Barta's bound for the Heisenberg model on a 10-site fragment of the honeycomb lattice

For 10 spins 1/2, H = Σ Sᵢ·Sⱼ over 9 bonds: 1–3, 2–3, 2–5, 3–6, 4–5, 4–7, 5–8, 8–9, 9–10. Bound the lowest energy E with total Sᶻ = 1, and the step from E to the lowest energy with Sᶻ = 2.

Bounds are rounded outwards (lower ones down, upper ones up) unless marked “about”. Errors and the step's range come from the printed bounds.

Rotating the sublattice {3,5,7,9} by π about z (Marshall) makes every exchange element −1/2, so E ≥ min Hψ/ψ for any ψ > 0 on the 210 configurations with 4 spins down. By Lieb–Mattis the ground state has spin (6 − 4)/2 = 1, so E is its energy. If a counts antiparallel bonds, ψ = 1 has Hψ/ψ = 2.25 − a. As a is at most 9 and averages 9×2×4×6/(10×9) = 24/5, −6.75 ≤ E ≤ −2.550.

Take ψ = tᵃ with t = 1.37. Exchanging an antiparallel bond's spins adds −½t^(the change in a) to the diagonal energy. The worst configuration at each a:
a | configurations | down spins of the worst | Hψ/ψ
9 | 1 | {3,5,7,9} | −2.25 − ½(2t⁻¹ + 3t⁻² + 4t⁻³) ≥ −4.557
8 | 3 | {3,4,5,9} | −1.75 − ½(t + 3t⁻¹ + 3t⁻² + t⁻³) ≥ −4.524
7 | 18 | {2,3,4,9} | −1.25 − ½(t + 3 + 3t⁻¹) ≥ −4.530
6 | 45 | {2,3,7,9} | −0.75 − ½(t³ + t + 3 + t⁻¹) ≥ −4.586
5 | 56 | {1,4,5,10} | −0.25 − ½(t² + 4t) ≥ −3.929
4 | 49 | {2,4,5,10} | 0.25 − ½(2t³ + 2t) ≥ −3.692
3 | 28 | {2,5,8,9} | 0.75 − ½(2t³ + t) ≥ −2.507
2 | 9 | {2,4,5,7} | 1.25 − ½(2t³) ≥ −1.322
1 | 1 | {1,2,3,6} | 1.75 − ½(t³) ≥ 0.464
So E ≥ −4.586. Raising t worsens the row a = 6, and lowering it a = 9. Numerically, those values of a hold 20% and 23% of the true state's weight.

For comparison, H is the sum of the stars of 1, 2 and 3 bonds around {3,5,7,9}, with the minima −(1 + 2)/4, −(2 + 2)/4 and −(3 + 2)/4, so E ≥ −0.75 − 1 − 2×1.25 = −4.25.

The eigenvector certifies −3.95773 ≤ E ≤ −3.95772. Barta's and Rayleigh's bounds, each optimized, with parameters counted after symmetry and errors relative to that upper end:
  tᵃ (1 parameter): −4.573 (16%) and −3.665 (7.4%)
  a factor per bond and site (16 parameters): −4.092 (3.4%) and −3.868 (2.3%)
  + pairs at distance 2 (25 parameters): −4.039 (2.1%) and −3.9551 (0.066%)
  + all pairs (36 parameters): −4.007 (1.2%) and −3.9561 (0.041%)
Rayleigh's best t is about 1.789, and at its unrounded value Barta's bound is about −7.3.

With 3 spins down, such functions give [−3.317, −3.29241]. So by them alone the step lies between −3.317 + 3.9561 = 0.6391 and −3.29241 + 4.007 = 0.71459. That sector's eigenvector certifies [−3.29265, −3.29264], and the two eigenvectors narrow the difference to [0.66507, 0.66509].